Bounds from concavity in the spinless t–V model on a chain with triangles, four-rings and four sites per cell at n = 3/8

Spinless fermions move on an infinite one-dimensional lattice with sites A, B, C and D in each cell. Each cell's bonds, with the far end's cell offset in brackets, are of four types:
  α: A–C, A–C(1)
  β: A–D, A–D(1)
  γ: B–D, B–D(1)
  δ: C–D
Coordination numbers are 4 for A, 2 for B, 3 for C, and 5 for D.

  H = Σ_bonds [−t T_ij + V n_i n_j],

with T_ij = c†_i c_j + h.c. and n_i = c†_i c_i. Here t = 1 and V = 3. There are n = 3/8 fermions per site, or 3/2 per cell, and e is the ground-state energy per site. What do energy bounds at other values of V prove about w = ⟨∂H/∂V⟩ per site, in any ground state at V = 3?

Bounds on e and w are rounded outwards (lower ones down, upper ones up). Gaps come from the printed numbers.

Here w = 0.5⟨n_i n_j on α bonds⟩ + 0.5⟨n_i n_j on β bonds⟩ + 0.5⟨n_i n_j on γ bonds⟩ + 0.25⟨n_i n_j on δ bonds⟩, averaged over equivalent terms. The ground state at V = 3 is a trial state at any other V, so e(V) ≤ e(3) + (V − 3)w. A lower bound at a larger V therefore limits w from below, and one at a smaller V from above.

Lower bounds come from Anderson's argument. In a symmetry-averaged state equivalent terms have equal means, so one cell of H − μ Σ n_i has the same mean as any cluster operator h with the same total coefficient for each type of term. That mean is at least the lowest level of h over all particle numbers. The coefficients are optimized on the sites A0 B0 A1 B1 C1 D1, and then on A0 B0 A1 B1 C1 D1 A2 B2 C2 D2 A3 C3 D3, in 2 s a point. Sites are named by position, so B1 is site B of cell 1. Upper bounds are from matrix-product states of bond dimension up to 56. The gap between the two is given relative to the energy that the upper bound gains over uncorrelated sites, filled at random.

At V = 3, with sites numbered from 1 as listed, the coefficients on six sites, at μ = 0.81, round to
  h = −2(T_15 + T_35)/2 − 2(T_16 + T_36)/2 − 2(T_26 + T_46)/2 − T_56 + 6(n_1 n_5 + n_3 n_5)/2 + 6(n_1 n_6 + n_3 n_6)/2 + 6(n_2 n_6 + n_4 n_6)/2 + 3 n_5 n_6 − 0.81(n_1 + n_3)/2 − 0.81(n_2 + n_4)/2 − 0.81 n_5 − 0.81 n_6.
With 0, 1, 2, … fermions the lowest levels are about 0.00, −3.47, −3.526, −3.527, −2.76, 3.09, 17.76. The proved minimum gives e ≥ [−3.5267 + 0.81 × 1.5]/4 ≥ −0.5780. A separate certificate, not shown, has less rounded coefficients, and its own minimum over all particle numbers gives −0.5779.

At V = 6, the coefficients on six sites, at μ = 1.07, round to
  h = −2(T_15 + T_35)/2 − 2(T_16 + T_36)/2 − 2(T_26 + T_46)/2 − T_56 + 12(n_1 n_5 + n_3 n_5)/2 + 12(n_1 n_6 + n_3 n_6)/2 + 12(n_2 n_6 + n_4 n_6)/2 + 6 n_5 n_6 − 1.07(n_1 + n_3)/2 − 1.07(n_2 + n_4)/2 − 1.07 n_5 − 1.07 n_6.
The levels are about 0.00, −3.687, −3.46, −3.688, −2.74, 8.53, 37.72. The proved minimum gives e ≥ [−3.6885 + 1.07 × 1.5]/4 ≥ −0.5209.

The table's other lower bounds, including all those on 13 sites, come from separate certificates that are not shown. Unless stated otherwise, what follows uses the better lower bound in each row.
V | lower bound, 6 sites | lower bound, 13 sites | upper bound | uncorrelated sites | gap
0 | −0.8358 | −0.7667 | – | – | –
0.75 | −0.7478 | −0.6555 | – | – | –
1.5 | −0.6757 | −0.5693 | −0.5439 | 0.3691 | 2.8%
2.25 | −0.6199 | −0.5075 | – | – | –
3 | −0.5779 | −0.4642 | −0.4376 | 0.7383 | 2.3%
4.5 | −0.5400 | −0.4142 | – | – | –
6 | −0.5209 | −0.3846 | −0.3398 | 1.4766 | 2.5%
9 | −0.5002 | −0.3509 | – | – | –
12 | −0.4894 | −0.3324 | – | – | –

The chords from V = 3 are:
  to 0: w ≤ (−0.4376 + 0.7667)/3 ≤ 0.110
  to 0.75: w ≤ (−0.4376 + 0.6555)/2.25 ≤ 0.097
  to 1.5: w ≤ (−0.4376 + 0.5693)/1.5 ≤ 0.088
  to 2.25: w ≤ (−0.4376 + 0.5075)/0.75 ≤ 0.094
  to 4.5: w ≥ (−0.4142 + 0.4376)/1.5 ≥ 0.015
  to 6: w ≥ (−0.3846 + 0.4376)/3 ≥ 0.017
  to 9: w ≥ (−0.3509 + 0.4376)/6 ≥ 0.014
  to 12: w ≥ (−0.3324 + 0.4376)/9 ≥ 0.011
So 0.017 ≤ w ≤ 0.088, from V = 6 and 1.5. The trial state has 0.049 (uncertified). With six sites the range is −0.006 to 0.133. The short chord to 4.5 is not the best, and over so small a step the gap 0.0266 amounts to 0.018 in w.

At V = 1.5 the best chords go to 3 and 0: w ≥ (−0.4642 + 0.5439)/1.5 ≥ 0.053 and w ≤ (−0.5439 + 0.7667)/1.5 ≤ 0.149, against 0.100 in the trial state.
At V = 6 the best chords go to 12 and 3: w ≥ (−0.3324 + 0.3398)/6 ≥ 0.001 and w ≤ (−0.3398 + 0.4642)/3 ≤ 0.042, against 0.016 in the trial state.
Thus w falls by at least 0.011 from V = 1.5 to 6. Concavity also fills in the table: e(3.75) is at least the average of −0.4642 and −0.4142, so at least −0.4392, and at most −0.4376 + 0.75 × (0.088) ≤ −0.3716.